Classical spins with Dzyaloshinskii–Moriya terms on the checkerboard lattice, with J₁, D₁, J₂ and J₃

The infinite checkerboard lattice consists of the integer points (x, y) with x + y odd, with metric R² = x² + y². Only symmetries that also keep the grid of points with x and y both even count. Each site has a classical unit vector S in three dimensions, and each pair of class 1 has the energy J₁ S·S′ + D₁ n·(S×S′), each pair of class 2 has the energy J₂ S·S′ and each pair of class 3 has the energy J₃ S·S′. For the separation (x, y) from S to S′, n is the shortest integer vector along (x, y, 0).

class | R² | example | pairs per site
1 | 2 | (1,0) to (0,1) | 2
2 | 4 | (−1,0) to (1,0) | 1
3 | 8 | (−1,0) to (1,2) | 2

Bound the ground-state energy per site, E₀, for (J₁, D₁, J₂, J₃) = (5, 6, −1, 1), (−3, −3, 3, −1), (−6, 3, −1, 1) and (5, 5, −1, 1).

Decimal bounds are rounded outwards (lower ones down, upper ones up). Gaps come from the printed bounds.

The Luttinger–Tisza method relaxes |S| = 1 on every site to ⟨|S|²⟩ = 1 on average. The energy is then a quadratic form in Fourier modes, so E₀ ≥ min λ(k), where λ is the lowest eigenvalue of Λ = ½ Σ M e^(ik·r), summed over the separations r from one sublattice to another, with M the matrix of a bond S·MS′. Here k·r = ux + vy, and the sublattices are those of (0,1) and (1,0). The nonzero upper entries are
Λ(1x,1x) = Λ(1y,1y) = Λ(1z,1z) = J₂ cos 2v + 2J₃ cos 2u cos 2v
Λ(1x,2x) = Λ(1y,2y) = Λ(1z,2z) = 2J₁ cos u cos v
Λ(1x,2z) = −2D₁ i cos u sin v
Λ(1y,2z) = 2D₁ i sin u cos v
Λ(1z,2x) = 2D₁ i cos u sin v
Λ(1z,2y) = −2D₁ i sin u cos v
Λ(2x,2x) = Λ(2y,2y) = Λ(2z,2z) = J₂ cos 2u + 2J₃ cos 2u cos 2v

Symmetric points of the zone, with some exact eigenvalues, are:
k₁ = (0°, 0°): J₂ + 2J₃ − 2J₁ (×3), 2J₁ + J₂ + 2J₃ (×3)
k₂ = (90°, 0°): −J₂ − 2J₃, J₂ − 2J₃, and four more
k₃ = (90°, 90°): 2J₃ − J₂ (×6)

For (5, 6, −1, 1), the largest singular value of M is √97 in class 1, 1 in class 2 and 1 in class 3, so term by term E₀ ≥ −2·√97 − 1 − 2·1 ≥ −22.70.
In floating point, λ = −9, −14.0416, 3 at the symmetric points. The least found is −16.6606, at k = (59.9°, 0°). A grid of N steps along each reciprocal period misses at most B(2π/N)²/8, where B sums bounds on Λ's second derivatives in those phases. With B = 23, the grids N = 8, 64, 8192 (refined only where needed, in interval arithmetic) have the least λ = −16.4985, −16.6584, −16.66057, and so prove E₀ ≥ −18.3, −16.687, −16.6606, in 0.2 s. The eigenvector there would need |S|² = (1.05, 0.95) on the sublattices.
Coplanar spins at azimuth k·r + φ on the site at r (one φ for each sublattice), with k = (59.8°, 0°), φ = (0°, 180°), all at polar angle 90° (as whenever none is given), turning right-handedly about (1,0,0) and averaged over a common phase, have energies per site, coupling by coupling, of (−5.0302, −10.3713, −0.2530, −0.9879) and E ≤ −16.6424. So −16.6606 ≤ E₀ ≤ −16.6424. Relative to the size of the upper bound, the gaps were 36% (terms) and 0.11% (Luttinger–Tisza).

For (−3, −3, 3, −1), the largest singular value of M is √27 in class 1, 3 in class 2 and 1 in class 3, so term by term E₀ ≥ −2·√27 − 3 − 2·1 ≥ −15.40.
Here λ = −5, −4.7082, −5 at the symmetric points. The least found is −7.2426, at k = (45°, 45°). With B = 19, the grids N = 8, 64, 8192 each have the least λ = −7.2426, and so prove E₀ ≥ −8.8, −7.266, −7.2427, in 0.4 s.
Coplanar spins with k = (45°, 45°), φ = (0°, 0°), turning right-handedly about (1,1,0) and averaged over a common phase, have energies (−3, −4.2426, 0, 0) and E ≤ −7.2426. So −7.2427 ≤ E₀ ≤ −7.2426. The gaps were 113% (terms) and 0.0014% (Luttinger–Tisza, all from the grid and rounding).

For (−6, 3, −1, 1), the largest singular value of M is √54 in class 1, 1 in class 2 and 1 in class 3, so term by term E₀ ≥ −2·√54 − 1 − 2·1 ≥ −17.70.
Here λ = −11, −8.0828, 3 at the symmetric points. The least found is −13.2960, at k = (39.4°, 0°). With B = 18, the grids N = 8, 64, 8192 have the least λ = −13.2377, −13.2960, −13.2960, and so prove E₀ ≥ −14.7, −13.318, −13.2961, in 0.1 s.
Coplanar spins with k = (0°, −39.2°), φ = (0°, 0°), turning right-handedly about (0,1,0) and averaged over a common phase, have energies (−9.2993, −3.7922, −0.6005, 0.4022) and E ≤ −13.2898. So −13.2961 ≤ E₀ ≤ −13.2898. The gaps were 33% (terms) and 0.047% (Luttinger–Tisza).

For (5, 5, −1, 1), the largest singular value of M is √75 in class 1, 1 in class 2 and 1 in class 3, so term by term E₀ ≥ −2·√75 − 1 − 2·1 ≥ −20.33.
Here λ = −9, −12.0499, 3 at the symmetric points. The least found is −14.9618, at k = (56.5°, 0°). With B = 21, the grids N = 8, 64, 8192 have the least λ = −14.6541, −14.9616, −14.96176, and so prove E₀ ≥ −16.3, −14.987, −14.9618. The eigenvector there would need |S|² = (1.05, 0.95) on the sublattices.
Coplanar spins with k = (56.3°, 0°), φ = (0°, 180°), turning right-handedly about (1,0,0) and averaged over a common phase, have energies (−5.5484, −8.3195, −0.3079, −0.7686) and E ≤ −14.9444. So −14.9618 ≤ E₀ ≤ −14.9444. The gaps were 36% (terms) and 0.12% (Luttinger–Tisza).